Charge transfer with six strictly correlated electrons on 8 sites of a square lattice

A finite lattice model has six electrons, at most two per site. The sites are A (0,0), B (1,0), C (0,1), D (1,1), E (2,1), F (0,2), G (2,2), H (1,3):

  A B
  C D E
  F   G
    H

The screened pair energy 100 exp(−r/3)/r is rounded to w = 72, 44, 26, 21, 14, 12, 11 at squared distances r² = 1, 2, 4, 5, 8, 9, 10. A pair on one site has w = 210. For 0 ≤ x ≤ 1 the mean occupations are ρ = A 0.3 + x, B 0.4, C 0.4 + x, D 0.6, E 0.5, F 1 − x, G 0.8, H 2 − x. A plan is a mixture of configurations (lists of occupied sites) with these means, and V(x) is the least mean repulsion of any plan.

The pair energies are
    A   B   C   D   E   F   G   H
A 210  72  72  44  21  26  14  11
B     210  44  72  44  21  21  12
C         210  72  26  72  21  21
D             210  72  44  44  26
E                 210  21  72  21
F                     210  26  44
G                         210  44
H                             210

Lower bounds. For a potential u on the sites, let c be the least of repulsion minus summed u over the 784 configurations. Averaging over a plan gives V(x) ≥ c + Σ u_i ρ_i(x), a line of slope u_A + u_C − u_F − u_H. Each u below is optimal at the stated x, and a configuration that attains c is in brackets.
1. At x = 0, u = (0, 32, 99, 139, 90, 106, 106, 230) has c = 642 − 795 = −153 (ADEFHH) and Σuρ = 831.6 − 237x, so V ≥ 678.6 − 237x.
2. At x = 1, u = (174, 44, 212, 109, 24, 23, 0, 105) has c = 744 − 798 = −54 (AACDEH) and Σuρ = 465 + 258x, so V ≥ 411 + 258x.
3. Lines 1 and 2 cross at x ≈ 0.54, where u = (11, 9, 69, 69, 0, 5, 6, 105) has c = 516 − 200 = 316 (ABCEGH) and Σuρ = 295.7 − 30x, so V ≥ 611.7 − 30x.
4. Lines 1 and 3 cross at x ≈ 0.32, where u = (5, 3, 48, 54, 0, 25, 16, 140) has c = 630 − 352 = 278 (ABCGHH) and Σuρ = 372.1 − 112x, so V ≥ 650.1 − 112x.
5. Lines 2 and 3 cross at x ≈ 0.70, where u = (39, 14, 171, 74, 0, 5, 6, 105) has c = 590 − 409 = 181 (ABCDGH) and Σuρ = 349.9 + 100x, so V ≥ 530.9 + 100x.
6. Lines 1 and 4 cross at x ≈ 0.23, where u = (0, 4, 99, 111, 60, 76, 76, 200) has c = 681 − 686 = −5 (ACDGHH) and Σuρ = 674.6 − 177x, so V ≥ 669.6 − 177x.
7. Lines 3 and 4 cross at x ≈ 0.47, where u = (11, 9, 65, 65, 0, 26, 6, 130) has c = 619 − 345 = 274 (ABCEHH) and Σuρ = 362.7 − 80x, so V ≥ 636.7 − 80x.
8. Lines 3 and 5 cross at x ≈ 0.62, where u = (11, 9, 143, 69, 0, 5, 6, 105) has c = 516 − 274 = 242 (ABCEGH) and Σuρ = 325.3 + 44x, so V ≥ 567.3 + 44x.
9. Lines 2 and 5 cross at x ≈ 0.76, where u = (144, 14, 171, 74, 0, 5, 6, 105) has c = 720 − 644 = 76 (AACDGH) and Σuρ = 381.4 + 205x, so V ≥ 457.4 + 205x.
10. Lines 1 and 6 cross at x = 0.15, where u = (0, 4, 101, 111, 60, 78, 78, 202) has c = 681 − 694 = −13 (ACDGHH) and Σuρ = 683 − 179x, so V ≥ 670 − 179x.
11. Lines 4 and 7 cross at x ≈ 0.42, where u = (5, 3, 53, 59, 0, 20, 6, 130) has c = 619 − 321 = 298 (ABCEHH) and Σuρ = 344.1 − 92x, so V ≥ 642.1 − 92x.
12. Lines 2 and 9 cross at x ≈ 0.88, where u = (151, 21, 178, 81, 7, 12, 0, 99) has c = 720 − 660 = 60 (AACDGH) and Σuρ = 387 + 218x, so V ≥ 447 + 218x.
13. Lines 1 and 10 cross at x ≈ 0.15, where u = (0, 32, 101, 139, 88, 106, 106, 230) has c = 658 − 811 = −153 (ADFGHH) and Σuρ = 831.4 − 235x, so V ≥ 678.4 − 235x.

Upper bounds. At both ends, and wherever the highest line changes, a plan attains it:
x = 0: 0.3 BDFGHH + 0.3 CEFGHH + 0.2 ADFGHH + 0.1 ADEFHH + 0.1 BCEFHH costs 0.3·690 + 0.3·708 + 0.2·658 + 0.1·642 + 0.1·634 = 678.6.
Lines 1 and 13, x = 0.2/2 = 0.1: 0.4 ADFGHH + 0.2 BCEFHH + 0.1 BCEFGH + 0.1 BDFGHH + 0.1 CDEGHH + 0.1 CEFGHH costs 0.4·658 + 0.2·634 + 0.1·510 + 0.1·690 + 0.1·741 + 0.1·708 = 654.9.
Lines 13 and 10, x = 8.4/56 = 0.15: 0.45 ADFGHH + 0.2 BCEFHH + 0.15 BCEFGH + 0.1 CDEGHH + 0.05 BCEGHH + 0.05 CDFGHH costs 0.45·658 + 0.2·634 + 0.15·510 + 0.1·741 + 0.05·634 + 0.05·759 = 643.15.
Lines 10 and 6, x = 0.4/2 = 0.2: 0.4 ADFGHH + 0.2 BCEFGH + 0.2 BCEFHH + 0.1 ACDGHH + 0.1 CDEGHH costs 0.4·658 + 0.2·510 + 0.2·634 + 0.1·681 + 0.1·741 = 634.2.
Lines 6 and 4, x = 19.5/65 = 0.3: 0.3 ACDGHH + 0.3 BCEFGH + 0.2 ADFGHH + 0.1 ADEFHH + 0.1 BCEFHH costs 0.3·681 + 0.3·510 + 0.2·658 + 0.1·642 + 0.1·634 = 616.5.
Lines 4 and 11, x = 8/20 = 0.4: 0.4 ACDGHH + 0.2 BCEFGH + 0.1 ABDFGH + 0.1 ACEFGH + 0.1 ADEFHH + 0.1 BCEFHH costs 0.4·681 + 0.2·510 + 0.1·521 + 0.1·512 + 0.1·642 + 0.1·634 = 605.3.
Lines 11 and 7, x = 5.4/12 = 0.45: 0.35 ACDGHH + 0.15 ABDFGH + 0.15 ACEFGH + 0.15 BCEFGH + 0.1 ACDEHH + 0.1 BCEFHH costs 0.35·681 + 0.15·521 + 0.15·512 + 0.15·510 + 0.1·675 + 0.1·634 = 600.7.
Lines 7 and 3, x = 25/50 = 0.5: 0.3 ACDGHH + 0.2 ACDEHH + 0.2 BCEFGH + 0.1 ABCFGH + 0.1 ABDFGH + 0.1 ACEFGH costs 0.3·681 + 0.2·675 + 0.2·510 + 0.1·521 + 0.1·521 + 0.1·512 = 596.7.
Lines 3 and 8, x = 44.4/74 = 0.6: 0.2 ABCEGH + 0.2 ACDEHH + 0.2 ACDFGH + 0.2 ACDGHH + 0.1 ABCFGH + 0.1 BCEFGH costs 0.2·516 + 0.2·675 + 0.2·581 + 0.2·681 + 0.1·521 + 0.1·510 = 593.7.
Lines 8 and 5, x = 36.4/56 = 0.65: 0.25 ABCEGH + 0.25 ACDFGH + 0.2 ACDEHH + 0.15 ACDGHH + 0.1 ABCFGH + 0.05 BCCEGH costs 0.25·516 + 0.25·581 + 0.2·675 + 0.15·681 + 0.1·521 + 0.05·648 = 595.9.
Lines 5 and 9, x = 73.5/105 = 0.7: 0.2 ABCEGH + 0.2 ACDEHH + 0.2 ACDFGH + 0.1 ABCDGH + 0.1 ABCFGH + 0.1 ACCEGH + 0.1 ACDGHH costs 0.2·516 + 0.2·675 + 0.2·581 + 0.1·590 + 0.1·521 + 0.1·673 + 0.1·681 = 600.9.
Lines 9 and 12, x = 10.4/13 = 0.8: 0.2 ABCDGH + 0.2 ACCEGH + 0.2 ACDEHH + 0.1 AACDGH + 0.1 ABCEGH + 0.1 ABCFGH + 0.1 ACDFGH costs 0.2·590 + 0.2·673 + 0.2·675 + 0.1·720 + 0.1·516 + 0.1·521 + 0.1·581 = 621.4.
Lines 12 and 2, x = 36/40 = 0.9: 0.3 ABCDGH + 0.3 ACCEGH + 0.2 AACDGH + 0.1 ABCEFH + 0.1 ACDEHH costs 0.3·590 + 0.3·673 + 0.2·720 + 0.1·528 + 0.1·675 = 643.2.
x = 1: 0.3 ABCDGH + 0.3 ACCEGH + 0.2 AACDGH + 0.1 AACDEH + 0.1 ABCCEH costs 0.3·590 + 0.3·673 + 0.2·720 + 0.1·744 + 0.1·717 = 669.
Mixing neighbouring plans attains it in between, so V is exact throughout. Its greatest sag below its end-to-end chord is 79.14, and relative to that the largest gap was 57% with 2 lines, 15% with 3, 12% with 4, 7.8% with 5 to 8, 1.2% with 9 to 11 and 0.12% with 12.

At a kink two potentials are optimal, so their difference stops a combination of counts n from fluctuating:
x | slope | in every optimal plan
0.1 | −237 → −235 | n(C) − n(E) = 0
0.15 | −235 → −179 | n(AC) = 1
0.2 | −179 → −177 | n(ABDE) = 2
0.3 | −177 → −112 | 65n(A) + 59n(B) + 9n(CF) + 3n(D) = 77, and also n(AB) = 1
0.4 | −112 → −92 | n(CD) − n(F) − 2n(GH) = −4, and also n(FGH) = 3
0.45 | −92 → −80 | n(C) − n(EGH) = −2
0.5 | −80 → −30 | 4n(CD) − 21n(F) − 25n(H) = −42, and also n(FH) = 2
0.6 | −30 → 44 | n(C) = 1
0.65 | 44 → 100 | 28n(AC) + 5n(BD) = 61
0.7 | 100 → 205 | n(A) = 1
0.8 | 205 → 218 | n(GH) = 2
0.9 | 218 → 258 | 11n(C) + 5n(D) − 6n(E) − 12n(F) − 17n(H) − 23n(G) = −24, and also n(FGH) = 2
For any bias b between 100 and 205, V(x) − bx is least at x = 0.7.